A rotor, row by row in Fourier space

(a) A particle on a ring has H = (p − 1/3)² + V on 2π-periodic functions, with p = −i d/dθ and V = −6 cos θ − (1/2) cos 3θ. Enclose its lowest energy E₀.
(b) As in (a), with V = −6 cos θ − cos 3θ.

Bounds are rounded outwards (lower ones down, upper ones up). Gaps and percentages come from the rounded numbers as printed.

(a) On e^(inθ), H has the diagonal dₙ = (n − 1/3)², with −3 at distance 1 and −1/4 at distance 3. For weights wₙ > 0, 2|ab| ≤ ta² + b²/t with t = wₘ/wₙ on each link shows that H ≥ E if (dₙ − E)wₙ ≥ Σ|Hₙₘ|wₘ, summed over m ≠ n, in every row. Start from w = 1 and raise the weights to the least integers that work.

For E = −14/3 the weights are 3, 8, 13, 12, 7, 3 at n = −2, …, 3:
  n = −2: (91/9)·3 = 91/3 ≥ 3(1 + 8) + (1/4)(1 + 12) = 121/4
  n = −1: (58/9)·8 = 464/9 ≥ 3(3 + 13) + (1/4)(1 + 7) = 50
  n = 0: (43/9)·13 = 559/9 ≥ 3(8 + 12) + (1/4)(1 + 3) = 61
  n = 1: (46/9)·12 = 184/3 ≥ 3(13 + 7) + (1/4)(3 + 1) = 61
  n = 2: (67/9)·7 = 469/9 ≥ 3(12 + 3) + (1/4)(8 + 1) = 189/4
  n = 3: (106/9)·3 = 106/3 ≥ 3(7 + 1) + (1/4)(13 + 1) = 55/2
Further out w = 1, the left side is at least 142/9 and the right at most 31/2. So E₀ ≥ −14/3 > −4.667.

For E = −9/2 the weights are 2, 5, 17, 44, 72, 65, 33, 11, 3 at n = −4, …, 4:
  n = −4: (419/18)·2 = 419/9 ≥ 3(1 + 5) + (1/4)(1 + 44) = 117/4
  n = −3: (281/18)·5 = 1405/18 ≥ 3(2 + 17) + (1/4)(1 + 72) = 301/4
  n = −2: (179/18)·17 = 3043/18 ≥ 3(5 + 44) + (1/4)(1 + 65) = 327/2
  n = −1: (113/18)·44 = 2486/9 ≥ 3(17 + 72) + (1/4)(2 + 33) = 1103/4
  n = 0: (83/18)·72 = 332 ≥ 3(44 + 65) + (1/4)(5 + 11) = 331
  n = 1: (89/18)·65 = 5785/18 ≥ 3(72 + 33) + (1/4)(17 + 3) = 320
  n = 2: (131/18)·33 = 1441/6 ≥ 3(65 + 11) + (1/4)(44 + 1) = 957/4
  n = 3: (209/18)·11 = 2299/18 ≥ 3(33 + 3) + (1/4)(72 + 1) = 505/4
  n = 4: (323/18)·3 = 323/6 ≥ 3(11 + 1) + (1/4)(65 + 1) = 105/2
Further out w = 1, the left side is at least 473/18 and the right at most 41/2. So E₀ ≥ −9/2 = −4.5.

The amplitudes 1, 3, 8, 13, 12, 6, 2, 1 from n = −3 give E₀ ≤ [100/9 + 49 + 1024/9 + 169/9 + 64 + 100 + 256/9 + 121/9 − 6(3 + 24 + 104 + 156 + 72 + 12 + 2) − (1/2)(13 + 36 + 48 + 26 + 12)]/(1 + 9 + 64 + 169 + 144 + 36 + 4 + 1) = −34325/7704 < −4.455.

So −4.500 ≤ E₀ ≤ −4.455, a gap of 2.2% of the zero-point energy (2.03). Numerically (uncertified) E₀ ≈ −4.4713. On the same scale the lower bounds −4.667 and −4.500 miss it by 9.6% and 1.4%, and the upper by 0.80%.

(b) On e^(inθ), H has the diagonal dₙ = (n − 1/3)², with −3 at distance 1 and −1/2 at distance 3.

For E = −5 the weights are 2, 4, 7, 10, 9, 5, 2 at n = −3, …, 3:
  n = −3: (145/9)·2 = 290/9 ≥ 3(1 + 4) + (1/2)(1 + 10) = 41/2
  n = −2: (94/9)·4 = 376/9 ≥ 3(2 + 7) + (1/2)(1 + 9) = 32
  n = −1: (61/9)·7 = 427/9 ≥ 3(4 + 10) + (1/2)(1 + 5) = 45
  n = 0: (46/9)·10 = 460/9 ≥ 3(7 + 9) + (1/2)(2 + 2) = 50
  n = 1: (49/9)·9 = 49 ≥ 3(10 + 5) + (1/2)(4 + 1) = 95/2
  n = 2: (70/9)·5 = 350/9 ≥ 3(9 + 2) + (1/2)(7 + 1) = 37
  n = 3: (109/9)·2 = 218/9 ≥ 3(5 + 1) + (1/2)(10 + 1) = 47/2
Further out w = 1, the left side is at least 166/9 and the right at most 14. So E₀ ≥ −5.

For E = −14/3 the weights are 2, 6, 17, 41, 65, 59, 32, 12, 4, 2 at n = −4, …, 5:
  n = −4: (211/9)·2 = 422/9 ≥ 3(1 + 6) + (1/2)(1 + 41) = 42
  n = −3: (142/9)·6 = 284/3 ≥ 3(2 + 17) + (1/2)(1 + 65) = 90
  n = −2: (91/9)·17 = 1547/9 ≥ 3(6 + 41) + (1/2)(1 + 59) = 171
  n = −1: (58/9)·41 = 2378/9 ≥ 3(17 + 65) + (1/2)(2 + 32) = 263
  n = 0: (43/9)·65 = 2795/9 ≥ 3(41 + 59) + (1/2)(6 + 12) = 309
  n = 1: (46/9)·59 = 2714/9 ≥ 3(65 + 32) + (1/2)(17 + 4) = 603/2
  n = 2: (67/9)·32 = 2144/9 ≥ 3(59 + 12) + (1/2)(41 + 2) = 469/2
  n = 3: (106/9)·12 = 424/3 ≥ 3(32 + 4) + (1/2)(65 + 1) = 141
  n = 4: (163/9)·4 = 652/9 ≥ 3(12 + 2) + (1/2)(59 + 1) = 72
  n = 5: (238/9)·2 = 476/9 ≥ 3(4 + 1) + (1/2)(32 + 1) = 63/2
Further out w = 1, the left side is at least 298/9 and the right at most 18. So E₀ ≥ −14/3 > −4.667.

The amplitudes 1, 3, 7, 11, 10, 5, 2, 1 from n = −3 give E₀ ≤ [100/9 + 49 + 784/9 + 121/9 + 400/9 + 625/9 + 256/9 + 121/9 − 6(3 + 21 + 77 + 110 + 50 + 10 + 2) − (11 + 30 + 35 + 22 + 10)]/(1 + 9 + 49 + 121 + 100 + 25 + 4 + 1) = −6433/1395 < −4.611.

So −4.667 ≤ E₀ ≤ −4.611, a gap of 2.4% of the zero-point energy (2.37). Numerically (uncertified) E₀ ≈ −4.6329. On the same scale the lower bounds −5.000 and −4.667 miss it by 15% and 1.4%, and the upper by 0.92%.